The terms of spin 1 of g¹² with contact repulsion: a test of Hund's first rule by pair counting

Twelve spin-½ fermions occupy the 18 states of one l = 4 shell, without spin–orbit coupling. With n_λ the number of pairs of orbital angular momentum λ,
H = 100 n₀ + 26 n₂ + 16 n₄ + 14 n₆ + 20 n₈,
scaled and rounded from a contact repulsion. Bound E, the lowest of the 238 terms of spin 1, and compare it with the term that Hund's rules pick.

Bounds are rounded outwards (lower ones down, upper ones up), and the distance to Hund's term up. Gaps and percentages come from the printed numbers.

Hund's term ⁷M occurs once and contains the determinant with m = 4, …, −4 up and m = 4, 3, 2 down. That has n₀ = 1/3, n₁ = 4, n₂ = 5/3, n₃ = 28/3, n₄ = 3, n₅ = 599/39, n₆ = 13/3, n₇ = 290/13 and n₈ = 17/3, so E(⁷M) ≈ 298.67. Likewise m = 4, 3, 2, 1, 0, −1, −2 up and m = 4, 3, 2, 1, 0 down is a ³W state with n₀ = 1/3, n₁ = 3, n₂ = 5/3, n₃ = 743/99, n₄ ≈ 3.24, n₅ ≈ 13.38, n₆ = 184/33, n₇ ≈ 22.12 and n₈ = 358/39, so, from the unrounded numbers, E ≤ 390.3.

Minimizing ⟨H⟩ over mean n_λ ≥ 0, under conditions that every state obeys, bounds E from below. Of the 66 pairs, spin 1 makes Y = n₁ + n₃ + n₅ + n₇ = S(S + 1)/2 + 3·12·10/8 = 46 triplets. So E ≥ 280.0, at n₁ = 46 and n₆ = 20. The squares of the charge and spin multipoles of rank k ≤ 8 can't be negative: G_k = 12 + 2 Σ R_k n_λ ≥ 0 and G′_k = 36 + 2 (Σ_(λ odd) − 3 Σ_(λ even)) R_k n_λ ≥ 0, with the 6j symbol R_k = 9(−1)^λ{4 4 λ; 4 4 k}. The six holes form pairs too. In a channel of w = 2λ + 1 (singlet) or 3(2λ + 1) (triplet) states, reordering the operators counts h_λ = n_λ + w(1 − 2·12/18) ≥ 0 of them, so n₀ ≥ 1/3, n₁ ≥ 3, n₂ ≥ 5/3, n₃ ≥ 7, n₄ ≥ 3, n₅ ≥ 11, n₆ ≥ 13/3, n₇ ≥ 15 and n₈ ≥ 17/3. With v particles unpaired (the seniority), the quasi-spin Casimir gives n₀ = (12 − v)(8 − v)/36. The levels divide into 4 with v = 2, 46 with v = 4 and 188 with v = 6, so n₀ ≤ 5/3.

Each step imposes the violated condition that raises the bound most. Only the closest runners-up are named, and bounds come from the unrounded minima.
1. Imposing n₈ ≥ 17/3 gives E ≥ 314.0, at n₁ = 46, n₆ = 43/3 and n₈ = 17/3. In its place, n₀ ≥ 1/3 would give 308.6, n₂ ≥ 5/3 would give 300.0 and n₄ ≥ 3 would give 286.0.
2. Imposing n₀ ≥ 1/3 gives E ≥ 342.6, at n₀ = 1/3, n₁ = 46, n₆ = 14 and n₈ = 17/3. In its place, n₂ ≥ 5/3 would give 334.0, n₄ ≥ 3 would give 320.0 and n₃ ≥ 7 would give no gain.
3. Imposing n₂ ≥ 5/3 gives E ≥ 362.6, at n₀ = 1/3, n₁ = 46, n₂ = 5/3, n₆ = 37/3 and n₈ = 17/3. In its place, n₄ ≥ 3 would give 348.6.
4. Imposing n₄ ≥ 3 gives E ≥ 368.6, at n₀ = 1/3, n₁ = 46, n₂ = 5/3, n₄ = 3, n₆ = 28/3 and n₈ = 17/3. In its place, n₃ ≥ 7 would give no gain.
5. Imposing n₃ ≥ 7 gains nothing, but moves the minimum to n₀ = 1/3, n₁ = 39, n₂ = 5/3, n₃ = 7, n₄ = 3, n₆ = 28/3 and n₈ = 17/3.
6. Imposing n₅ ≥ 11 gains nothing, but moves the minimum to n₀ = 1/3, n₁ = 28, n₂ = 5/3, n₃ = 7, n₄ = 3, n₅ = 11, n₆ = 28/3 and n₈ = 17/3.
7. Imposing n₇ ≥ 15 gains nothing, but moves the minimum to n₀ = 1/3, n₁ = 13, n₂ = 5/3, n₃ = 7, n₄ = 3, n₅ = 11, n₆ = 28/3, n₇ = 15 and n₈ = 17/3.
8. G₁ = 12 − (20 n₀ + 19 n₁ + 17 n₂ + 14 n₃ + 10 n₄ + 5 n₅ − n₆ − 8 n₇ − 16 n₈)/10 is −12.5 there. Imposing G₁ ≥ 0 gains nothing, but moves the minimum to n₀ = 1/3, n₁ = 57/14, n₂ = 5/3, n₃ = 7, n₄ = 3, n₅ = 279/14, n₆ = 28/3, n₇ = 15 and n₈ = 17/3.
9. G₂ = 12 + (1540 n₀ + 1309 n₁ + 883 n₂ + 334 n₃ − 230 n₄ − 665 n₅ − 791 n₆ − 392 n₇ + 784 n₈)/770 is −5.03 there. Imposing G₂ ≥ 0 gains nothing, but moves the minimum to n₀ = 1/3, n₁ = 10/9, n₂ = 5/3, n₃ = 175/11, n₄ = 3, n₅ = 11, n₆ = 28/3, n₇ ≈ 17.98 and n₈ = 17/3.
10. Imposing n₁ ≥ 3 gains nothing, but moves the minimum to n₀ = 1/3, n₁ = 3, n₂ = 5/3, n₃ = 406/33, n₄ = 3, n₅ = 514/39, n₆ = 28/3, n₇ ≈ 17.52 and n₈ = 17/3.
Now all 26 hold. The linear program's multipliers give a certificate, in which no term after the first is negative in this sector. Using Σ n_λ = 66,
H = 1106/3 + 6 h₈ + 86 h₀ + 12 h₂ + 2 h₄ − 14 (Y − 46) ≥ 1106/3.

The best S = 1 vector in 328 determinants, with n_λ ≈ 0.33, 4.66, 1.71, 9.32, 4.09, 13.76, 8.05, 18.26, 5.83, gives E ≤ 372.3. Its excess of 3.7 over 368.6 comes from the certificate's terms (multiplier times value in the unrounded state), led by 2·1.09 for h₄ (59%), 6·0.159 for h₈ (26%) and 12·0.0394 for h₂ (13%). The other 2% is rounding. The linear program (6 ms) leaves a gap of 5.0% of 73.7, that vector's distance to ⁷M. For O cubic in the fermion operators, O†O + OO† ≥ 0 has no three-body part. These T1 and T2 conditions (0.1 s) raise the bound to 369.4 (gap 3.9%).
So 70.7 ≤ E − E(⁷M) ≤ 73.7, with the lower bound from the run with T1 and T2, whose own certificate isn't printed. The terms of spin 1 obey Hund's first rule, as is proved from step 1 on.

Lower and upper bounds on the lowest term of each spin, measured from ⁷M:
S | how many | linear program | + T1, T2 | at most
3 | 8 | 0.0 | 0.0 | 0.0
2 | 82 | 41.9 | 41.9 | 44.5
1 | 238 | 69.9 | 70.7 | 73.7
0 | 172 | 83.9 | 85.7 | 87.5
The ground state has S = 3, and a change of spin costs at least 41.9.